A ferromagnet with one antiferromagnetic bond on a sawtooth ring of three triangles

For spins ½, Dᵢⱼ = 1/4 − Sᵢ·Sⱼ projects a pair on its singlet. Up to which K is the polarized state, of energy 0, a ground state?
  (a) H = 4D₁₂ + 2D₁₃ + 2D₁₅ + 4D₁₆ + D₂₃ + 4D₃₄ + 4D₃₅ + D₅₆ − K·D₄₅
  (b) H = D₁₂ + D₁₃ + D₁₅ + D₁₆ + D₃₄ + D₃₅ + D₄₅ + D₅₆ − K·D₂₃
  (c) H = D₁₃ + D₁₅ + 2D₁₆ + 2D₂₃ + 2D₃₄ + D₃₅ + 2D₄₅ + 2D₅₆ − K·D₁₂
  (d) H = D₁₂ + D₁₅ + D₁₆ + D₂₃ + D₃₄ + D₃₅ + D₄₅ + D₅₆ − K·D₁₃

Bounds are rounded outwards (lower ones down, upper ones up).

(a) By the octopus inequality of Caputo, Liggett and Richthammer, a star of positive couplings obeys Σᵢ JᵢDₖᵢ ≥ Σ JᵢJⱼDᵢⱼ/ΣJ, summed over the pairs of its ends, just as a star of conductances equals a mesh. Remove sites 2, 6, 1 and 3 in turn:
  4D₁₂ + D₂₃ ≥ (4/5)D₁₃, making (14/5)D₁₃
  4D₁₆ + D₅₆ ≥ (4/5)D₁₅, making (14/5)D₁₅
  (14/5)D₁₃ + (14/5)D₁₅ ≥ (7/5)D₃₅, making (27/5)D₃₅
  4D₃₄ + (27/5)D₃₅ ≥ (108/47)D₄₅
So H ≥ (108/47 − K)D₄₅, whatever the number of flipped spins.

One flipped spin with amplitudes cᵢ has 2⟨ψ|Dᵢⱼ|ψ⟩ = (cᵢ − cⱼ)². Take the network's voltages, in reverse order: c₄ = 47, c₅ = 0,
  c₃ = (20c₄ + 27c₅)/47 = 20
  c₁ = (c₃ + c₅)/2 = 10
  c₆ = (4c₁ + c₅)/5 = 8
  c₂ = (4c₁ + c₃)/5 = 12
Then 2⟨ψ|H|ψ⟩ = 4·2² + 2·10² + 2·10² + 4·2² + 8² + 4·27² + 4·20² + 8² − 47²K = 5076 − 2209K. The threshold is exactly K = 108/47 ≈ 2.2979.

Subtracting the mean of c leaves this unchanged, and makes the squared norm 2917 − 97²/6 = 8093/6. At K = 3, then, the ground-state energy is at least 108/47 − 3 = −33/47 ≥ −0.7022 and at most (5076 − 6627)/(2·(8093/6)) = −4653/8093 ≤ −0.5749. Numerically (uncertified) it is −0.601.

(b) Remove sites 4, 6, 5 and 1 in turn:
  D₃₄ + D₄₅ ≥ (1/2)D₃₅, making (3/2)D₃₅
  D₁₆ + D₅₆ ≥ (1/2)D₁₅, making (3/2)D₁₅
  (3/2)D₁₅ + (3/2)D₃₅ ≥ (3/4)D₁₃, making (7/4)D₁₃
  D₁₂ + (7/4)D₁₃ ≥ (7/11)D₂₃
So H ≥ (7/11 − K)D₂₃.

The voltages are c₂ = 11, c₃ = 0,
  c₁ = (4c₂ + 7c₃)/11 = 4
  c₅ = (c₁ + c₃)/2 = 2
  c₆ = (c₁ + c₅)/2 = 3
  c₄ = (c₃ + c₅)/2 = 1
Then 2⟨ψ|H|ψ⟩ = 7² + 4² + 2² + 1² + 1² + 2² + 1² + 1² − 11²K = 77 − 121K. The threshold is exactly K = 7/11 ≈ 0.6364.

The squared norm becomes 151 − 21²/6 = 155/2. At K = 1, then, the ground-state energy is at least 7/11 − 1 = −4/11 ≥ −0.3637 and at most (77 − 121)/(2·(155/2)) = −44/155 ≤ −0.2838. Numerically it is −0.296.

(c) Remove sites 4, 6, 5 and 3 in turn:
  2D₃₄ + 2D₄₅ ≥ D₃₅, making 2D₃₅
  2D₁₆ + 2D₅₆ ≥ D₁₅, making 2D₁₅
  2D₁₅ + 2D₃₅ ≥ D₁₃, making 2D₁₃
  2D₁₃ + 2D₂₃ ≥ D₁₂
So H ≥ (1 − K)D₁₂.

The voltages are c₁ = 8, c₂ = 0,
  c₃ = (c₁ + c₂)/2 = 4
  c₅ = (c₁ + c₃)/2 = 6
  c₆ = (c₁ + c₅)/2 = 7
  c₄ = (c₃ + c₅)/2 = 5
Then 2⟨ψ|H|ψ⟩ = 4² + 2² + 2·1² + 2·4² + 2·1² + 2² + 2·1² + 2·1² − 8²K = 64 − 64K. The threshold is exactly K = 1.

The squared norm becomes 190 − 30²/6 = 40. At K = 2, then, the ground-state energy is at least 1 − 2 = −1 and at most (64 − 128)/(2·40) = −4/5 = −0.8. Numerically it is −0.851.

(d) Remove sites 2, 4, 6 and 5 in turn:
  D₁₂ + D₂₃ ≥ (1/2)D₁₃
  D₃₄ + D₄₅ ≥ (1/2)D₃₅, making (3/2)D₃₅
  D₁₆ + D₅₆ ≥ (1/2)D₁₅, making (3/2)D₁₅
  (3/2)D₁₅ + (3/2)D₃₅ ≥ (3/4)D₁₃, making (5/4)D₁₃
So H ≥ (5/4 − K)D₁₃.

The voltages are c₁ = 4, c₃ = 0,
  c₅ = (c₁ + c₃)/2 = 2
  c₆ = (c₁ + c₅)/2 = 3
  c₄ = (c₃ + c₅)/2 = 1
  c₂ = (c₁ + c₃)/2 = 2
Then 2⟨ψ|H|ψ⟩ = 2² + 2² + 1² + 2² + 1² + 2² + 1² + 1² − 4²K = 20 − 16K. The threshold is exactly K = 5/4 = 1.25.

The squared norm becomes 34 − 12²/6 = 10. At K = 2, then, the ground-state energy is at least 5/4 − 2 = −3/4 = −0.75 and at most (20 − 32)/(2·10) = −3/5 = −0.6. Numerically it is −0.651.